The best order of 6 unequal inverse-square repellers in a quartic well

6 classical particles move on the x axis: 3 of kind A (charge q = 1, trap energy 0.25x⁴), 1 of kind B (charge q = 2, trap energy 0.5x⁴), 1 of kind C (charge q = 3, trap energy 0.75x⁴) and 1 of kind D (charge q = 6, trap energy 1.5x⁴). A pair at distance r adds qq′/r². Find the order in the ground state, and enclose its energy E₀.

Bounds, including the cost of other orders, are rounded outwards (lower ones down, upper ones up), and the closest rival's energy down and its slack up. Percentages come from the printed bounds.

In a fixed order each pair energy is convex in x′ − x, so it lies above its tangent at trial positions, a constant force 2qq′/r³. The particles then decouple. With G the net force on one from the others, minimizing qx⁴/4 − Gx gives E ≥ E_trial − Σ [qx⁴/4 − Gx + ¾(G⁴/q)^(1/3)] for that whole order. Take ACBADA at −2.263, −1.43, −0.514, 0.191, 1.172, 2.222. For each later particle, a row gives the distance, the pair energy and the force on that particle.
A₁ | 0.833, 4.323458, 10.3805 | 1.749, 0.653808, 0.7476 | 2.454, 0.166055, 0.1353 | 3.435, 0.508508, 0.2961 | 4.485, 0.049714, 0.0222
C₂ | 0.916, 7.150893, 15.6133 | 1.621, 1.141708, 1.4086 | 2.602, 2.65863, 2.0435 | 3.652, 0.224936, 0.1232
B₃ | 0.705, 4.023942, 11.4154 | 1.686, 4.221493, 5.0077 | 2.736, 0.267176, 0.1953
A₄ | 0.981, 6.234667, 12.7108 | 2.031, 0.242427, 0.2387
D₅ | 1.05, 5.442177, 10.3661
particle | G | qx³ | slack
A₁ | −11.5817 | −11.5892 | 1.8×10⁻⁶
C₂ | −8.8081 | −8.7726 | 3.4×10⁻⁵
B₃ | −0.2575 | −0.2716 | 6.3×10⁻⁵
A₄ | 0.0098 | 0.007 | 3.4×10⁻⁵
D₅ | 9.692 | 9.659 | 2.2×10⁻⁵
A₆ | 10.9455 | 10.9706 | 2.1×10⁻⁵
The rows' pair energies sum to 5.701543 + 11.176167 + 8.512611 + 6.477094 + 5.442177, and the trap adds 18.652330. The minimum for ACBADA is therefore in [55.96174, 55.96193].

trial for ACBADA | lower | upper | gap/E₀
equal spacing 0.9 from −2.35, matched to the equilibrium | 22 | 58 | 64%
equilibrium rounded to 0.1 | 54.2 | 56.2 | 3.6%
equilibrium rounded to 0.01 | 55.84 | 55.97 | 0.23%
equilibrium rounded to 0.001 | 55.96174 | 55.96193 | 0.00034%

The closest rival, ABCADA, taken at −2.288, −1.556, −0.641, 0.166, 1.163, 2.215, has the unbalanced forces −0.0129, 0.0164, −0.0082, −0.0106, −0.0188, 0.0263, so it can't go below its energy less its slack, 56.0344 − 0.0021 = 56.0323. Certifying all 60 orders (up to reflection) at their equilibria, in interval arithmetic, took 0.09 s. The table has the lowest 14 and the highest two.
rank | order | spacings | E, at least
1 | ACBADA | 0.83, 0.92, 0.71, 0.98, 1.05 | 55.96190
2 | ABCADA | 0.73, 0.91, 0.81, 1.00, 1.05 | 56.0344
3 | ACABDA | 0.83, 0.77, 0.69, 1.15, 1.05 | 56.241
4 | AACBDA | 0.60, 0.77, 0.94, 1.17, 1.05 | 56.294
5 | AADBCA | 0.61, 0.97, 1.18, 0.95, 0.84 | 56.422
6 | ADAACB | 1.04, 0.96, 0.57, 0.76, 0.93 | 56.770
7 | ABDACA | 0.74, 1.14, 1.01, 0.80, 0.84 | 56.785
8 | AADCBA | 0.61, 0.97, 1.32, 0.93, 0.74 | 56.786
9 | ABACDA | 0.73, 0.68, 0.77, 1.28, 1.05 | 56.806
10 | AADACB | 0.61, 0.96, 1.01, 0.81, 0.94 | 56.845
11 | ADACAB | 1.05, 0.99, 0.80, 0.76, 0.69 | 56.865
12 | AABCDA | 0.59, 0.68, 0.93, 1.29, 1.05 | 56.868
13 | AACADB | 0.60, 0.77, 0.80, 1.00, 1.16 | 57.06
14 | ACAADB | 0.83, 0.76, 0.57, 0.97, 1.15 | 57.15
59 | BAAACD | 0.65, 0.52, 0.53, 0.74, 1.23 | 60.42
60 | CAAABD | 0.73, 0.52, 0.52, 0.65, 1.09 | 60.59
The first equilibrium's energy is at most 55.96191. So 55.96190 ≤ E₀ ≤ 55.96191, and the ground state is ACBADA. Any inequivalent order costs at least 0.072 more, about 0.13% of E₀.